The magnetization curve of the spin-1 XXZ chain with single-ion anisotropy

Each site n ∈ ℤ has a spin Sₙ of length 1 (ħ = 1), and

H = H₀ − h Sᶻ_total, with H₀ = Σₙ [SˣₙSˣₙ₊₁ + SʸₙSʸₙ₊₁ + 2 SᶻₙSᶻₙ₊₁ − (Sᶻₙ)²].

Bound M, the ground state's Sᶻ per site, for h ≥ 0.

Bounds on energies, M and h are rounded outwards (lower ones down, upper ones up). Widths come from the printed bounds.

Let e(h) be the ground-state energy per site. At h = 3.2, the translates of

K = 0.24 (Sˣ₁Sˣ₂ + Sʸ₁Sʸ₂) + 0.52 (Sˣ₂Sˣ₃ + Sʸ₂Sʸ₃) + 0.24 (Sˣ₃Sˣ₄ + Sʸ₃Sʸ₄) + 0.66 Sᶻ₁Sᶻ₂ + 0.68 Sᶻ₂Sᶻ₃ + 0.66 Sᶻ₃Sᶻ₄ − 0.02 (Sᶻ₁)² − 0.48 (Sᶻ₂)² − 0.48 (Sᶻ₃)² − 0.02 (Sᶻ₄)² − 0.58 Sᶻ₁ − 1.02 Sᶻ₂ − 1.02 Sᶻ₃ − 0.58 Sᶻ₄

add up to H. The lowest sectors of K begin at −3.171 for total Sᶻ = 0 (19 states), −3.173 for 1 (16), −3.198 for 2 (10) and −2.693 for 3 (4). So e(3.2) ≥ −3.198.

Below, L ≤ e comes in the same way from clusters of up to five spins, with the best added operator that cancels between translates. These are separate certificates, which are not printed, and L(3.2) = −3.1308 improves on the bound from K. A matrix-product state with ⟨H₀⟩ ≤ ε and magnetization m (both rounded safely) gives e ≤ U = ε − hm, rounded up. Reversing all spins shows that M ≥ 0 for h > 0. A ground state at h is a trial state at h′, so (h′ − h)M ≤ U(h) − L(h′), and the best h′ on each side gives the last column. A cluster certificate proves M = 1 for h > 5.001.

h | ε | m | U | L | proved M
0 | −3.1279 | 0 | −3.1279 | −3.1307 | within ±0.00091
0.4 | −3.1279 | 0 | −3.1279 | −3.1307 | 0 to 0.0011
0.8 | −3.1279 | 0 | −3.1279 | −3.1307 | 0 to 0.0013
1.2 | −3.1279 | 0 | −3.1279 | −3.1307 | 0 to 0.0015
1.6 | −3.1279 | 0 | −3.1279 | −3.1307 | 0 to 0.0019
2 | −3.1279 | 0 | −3.1279 | −3.1307 | 0 to 0.0025
2.4 | −3.1279 | 0 | −3.1279 | −3.1307 | 0 to 0.0037
2.8 | −3.1279 | 0 | −3.1279 | −3.1307 | 0 to 0.0073
3.2 | −3.1279 | 0 | −3.1279 | −3.1308 | 0 to 0.13
3.6 | −2.4859 | 0.1838 | −3.1475 | −3.178 | 0.04 to 0.40
4 | −1.3614 | 0.4802 | −3.2822 | −3.304 | 0.26 to 0.64
4.4 | −0.551 | 0.6731 | −3.5126 | −3.535 | 0.52 to 0.82
4.8 | 0.2696 | 0.8518 | −3.819 | −3.84001 | 0.71 to 0.96
5.2 | 1 | 1 | −4.2 | −4.2 | 1

The trial energy −3.1279 exceeds L(3.2) by at most 0.0029, so M ≤ 0.0029/(3.2 − h) below 3.2. For 0 < h ≤ 2.4, this keeps M within 0 to 0.0037. The trial state at h = 0 has, averaged over n, ⟨SˣₙSˣₙ₊₁ + SʸₙSʸₙ₊₁⟩ = −0.262, ⟨SᶻₙSᶻₙ₊₁⟩ = −0.950 and ⟨(Sᶻₙ)²⟩ = 0.967.

At h = 1.6, the rows 0 and 3.2 give (−3.1307 + 3.1279)/1.6 ≤ M ≤ (−3.1279 + 3.1308)/1.6. That interval depends on the cluster as follows. The row S₁…S₄ beats the −3.198 of K on the same cluster, because K has only simple weights and no other added operator.

cluster | L(0) | L(3.2) | M(1.6) | width, as a part of saturation | time
S₁S₂ | −3.562 | −3.562 | 0 to 0.28 | 28% | 0.07 s
S₁S₂S₃ | −3.161 | −3.188 | 0 to 0.038 | 3.8% | 0.1 s
S₁…S₄ | −3.144 | −3.144 | 0 to 0.011 | 1.1% | 0.2 s
up to 5 spins | −3.1307 | −3.1308 | 0 to 0.0019 | 0.19% | 0.7 s

The rounded table can't prove an exactly flat plateau, but it limits how wide one can be. A state of magnetization M has ⟨H₀⟩ ≥ L + hM for every row of the first table. To be a ground state it must lie at or below every trial energy, which is possible only between the fields listed here for chosen values of M.

M | ⟨H₀⟩ ≥ | lowest h | highest h
0 | −3.1307 | 0 | (−2.4859 + 3.1307)/0.1838 ≤ 3.51
1/2 | −1.304 | (−1.304 + 2.4859)/(0.5 − 0.1838) ≥ 3.73 | (−0.551 + 1.304)/(0.6731 − 0.5) ≤ 4.36